Eight impenetrable particles of unequal masses

Point particles of masses 1, 6, 4, 3, 4, 6, 6 and 1 keep that order in a hard box of length 1. H = −Σ(1/mᵢ)∂ᵢ², and ψ vanishes at every contact, so this is a billiard in an 8-simplex. Bound its ground energy E, in units of π².

Bounds are rounded outwards (lower ones down, upper ones up). Percentages come from the printed bounds.

Equal masses m are free fermions with E = 204/m, and adding mass lowers E, so 34 ≤ E ≤ 204.

Let s₀, …, s₈ be the gaps. Their product φ is positive, and its local energy Hφ/φ, whose minimum is a lower bound (Barta), is 2/(s₀s₁) + 1/(3s₁s₂) + 1/(2s₂s₃) + 2/(3s₃s₄) + 1/(2s₄s₅) + 1/(3s₅s₆) + 1/(3s₆s₇) + 2/(s₇s₈). Apply AM–GM with the weights (8, 2, 4, 4, 3, 3, 2, 8)/34. The resulting monomial is least at s = (8, 10, 6, 8, 7, 6, 5, 10, 8)/68, so π²E ≥ 8×34³/(5⁵·6¹²·7⁷·8⁴⁰·10²⁰·12¹¹·16⁴·18³)^(1/34), or E ≥ 50.06.

Dropping the kinetic energy of every (k + 1)-th particle turns it into a wall that may stand anywhere. A block between walls costs e/length², and by Hölder the blocks together cost at least (Σ∛e)³. Unequal blocks are triangles and tetrahedra, certified by finite elements. Their e and all cube roots are rounded down.

k | frozen particles | blocks' masses and e | cost
1 | 1, 3, 5, 7 | (6) 1/6; (3) 1/3; (6) 1/6; (1) 1 | (0.550 + 0.693 + 0.550 + 1)³ ≥ 21.78
1 | 2, 4, 6, 8 | (1) 1; (4) 1/4; (4) 1/4; (6) 1/6 | (1 + 0.629 + 0.629 + 0.550)³ ≥ 22.14
2 | 1, 4, 7 | (6, 4) 1.031; (4, 6) 1.031; (1) 1 | (1.010 + 1.010 + 1)³ ≥ 27.54
2 | 2, 5, 8 | (1) 1; (4, 3) 1.450; (6, 6) 5/6 | (1 + 1.131 + 0.941)³ ≥ 28.99
2 | 3, 6 | (1, 6) 2.475; (3, 4) 1.450; (6, 1) 2.475 | (1.352 + 1.131 + 1.352)³ ≥ 56.40
3 | 1, 5 | (6, 4, 3) 3.419; (6, 6, 1) 5.220 | (1.506 + 1.734)³ ≥ 34.01
3 | 2, 6 | (1) 1; (4, 3, 4) 3.835; (6, 1) 2.475 | (1 + 1.565 + 1.352)³ ≥ 60.09
3 | 3, 7 | (1, 6) 2.475; (3, 4, 6) 3.419; (1) 1 | (1.352 + 1.506 + 1)³ ≥ 57.42
3 | 4, 8 | (1, 6, 4) 5.857; (4, 6, 6) 2.713 | (1.802 + 1.394)³ ≥ 32.64

Each particle moves in k of its k + 1 rows, so E ≥ 21.78 + 22.14 ≥ 43.92, E ≥ (27.54 + 28.99 + 56.40)/2 ≥ 56.46 and E ≥ (34.01 + 60.09 + 57.42 + 32.64)/3 ≥ 61.38. From above, try Πsᵃ, with a power a for each gap.

gap | adjacent Σ1/m | a | Σ(1/m)/(2a − 1) | mean s
s₀ | 1 | 7/4 | 2/5 | 4.5/36.5 = 0.123
s₁ | 1 + 1/6 = 7/6 | 7/4 | 7/15 | 4.5/36.5 = 0.123
s₂ | 1/6 + 1/4 = 5/12 | 5/4 | 5/18 | 3.5/36.5 = 0.096
s₃ | 1/4 + 1/3 = 7/12 | 3/2 | 7/24 | 4/36.5 = 0.110
s₄ | 1/3 + 1/4 = 7/12 | 3/2 | 7/24 | 4/36.5 = 0.110
s₅ | 1/4 + 1/6 = 5/12 | 5/4 | 5/18 | 3.5/36.5 = 0.096
s₆ | 1/6 + 1/6 = 1/3 | 5/4 | 2/9 | 3.5/36.5 = 0.096
s₇ | 1/6 + 1 = 7/6 | 7/4 | 7/15 | 4.5/36.5 = 0.123
s₈ | 1 | 7/4 | 2/5 | 4.5/36.5 = 0.123

With Σ(2a + 1) = 36.5 and the fourth column's sum, Dirichlet's integral gives π²E ≤ 35.5×34.5×(557/180)/4. A polynomial factor improves on it:

degree | terms | E ≤ | excess over 61.38 | time
0 | 1 | 96.00 | 56% | 7 ms
1 | 9 | 94.86 | 55% | 8 ms
2 | 45 | 86.14 | 40% | 10 ms
3 | 165 | 84.42 | 38% | 50 ms

So 61.38 ≤ E ≤ 84.42, where the lower bound is that of k = 3. The last trial state has the mean gaps (0.125, 0.131, 0.095, 0.106, 0.106, 0.094, 0.089, 0.130, 0.124).